A ring of 12 squares around 1/4 of a flux quantum

· · · · A
B C D E F
G ○ ○ H ·
I J K L ·

A flux f = 1/4 threads the hole ○, and the lettered unit squares are field-free, with Neumann walls. Bound the lowest eigenvalue λ₁ of the continuum magnetic Laplacian.

Bounds, including those on the difference between two levels, are rounded outwards (lower ones down, upper ones up). Gaps and that difference come from the printed bounds.

For an upper bound, let ψ have constant modulus, and let its phase change only across the strips from the hole to the outside: C, D, G, H, J and K of length 1. They add like resistors, to Σ1/length = 6, so λ₁ ≤ (π/2)²/(12×6) ≤ 0.0343.

From below, split ψ into its means on the squares and a remainder, which costs at least π². That gives 1/λ₁ ≤ 1/a + 1/π², where a is the lowest level of the squares' graph Laplacian, with the phase π/2 on IJ. Less 0.0201, that matrix has these Gaussian pivots:

square | neighbours | diagonal | pivot
A | F | 0.9799 | 0.980
B | C G | 1.9799 | 1.980
C | B D | 1.9799 | 1.475
D | C E | 1.9799 | 1.302
E | D F H | 2.9799 | 2.212
F | A E | 1.9799 | 0.507
G | B I | 1.9799 | 1.153
H | E L | 1.9799 | 1.081
I | G J | 1.9799 | 1.077
J | I K | 1.9799 | 1.051
K | J L | 1.9799 | 1.029
L | H K | 1.9799 | 0.0010

All 12 are positive, so a > 0.0201 and λ₁ ≥ 0.0200. On Crouzeix–Raviart triangles of diameter h:

h | edges | Liu's bound | linear Ritz | gap/Ritz | time
1 | 84 | 0.0224 | 0.0277 | 19% | 8 ms
1/2 | 312 | 0.0236 | 0.0258 | 8.5% | 10 ms
1/4 | 1200 | 0.02421 | 0.02505 | 3.4% | 30 ms
1/8 | 4704 | 0.02444 | 0.02478 | 1.4% | 0.2 s

Given Liu's bound on a higher level, Lehmann–Goerisch with quartic elements encloses two.

f | graph bound | given | λ₁ | λ₂ | strips' bound
1/12 | 0.00227 | λ₃ ≥ 0.478 | 0.002781 to 0.002782 | 0.2532 to 0.2534 | π²/2592 ≤ 0.00381
1/6 | 0.00905 | λ₃ ≥ 0.482 | 0.01105 to 0.01106 | 0.2315 to 0.2316 | π²/648 ≤ 0.0153
1/4 | 0.0200 | λ₃ ≥ 0.485 | 0.02460 to 0.02461 | 0.2015 to 0.2016 | π²/288 ≤ 0.0343
1/3 | 0.0349 | λ₃ ≥ 0.487 | 0.04288 to 0.04289 | 0.1686 to 0.1688 | π²/162 ≤ 0.0610
5/12 | 0.0524 | λ₃ ≥ 0.489 | 0.06421 to 0.06422 | 0.1375 to 0.1376 | 25π²/2592 ≤ 0.0952
1/2 | 0.0640 | λ₃ ≥ 0.489 | 0.07847 to 0.07848 | 0.1198 to 0.1199 | π²/72 ≤ 0.138

At f = 1/2 they avoid crossing by 0.0413 to 0.0415, and the lower quartic state has these probabilities, in percent and uncertified:

   ·    ·    ·    · 20.5
 2.8  5.9 10.4 14.6 18.5
 0.7    ○    ○ 11.8    ·
 0.1  1.3  4.8  8.6    ·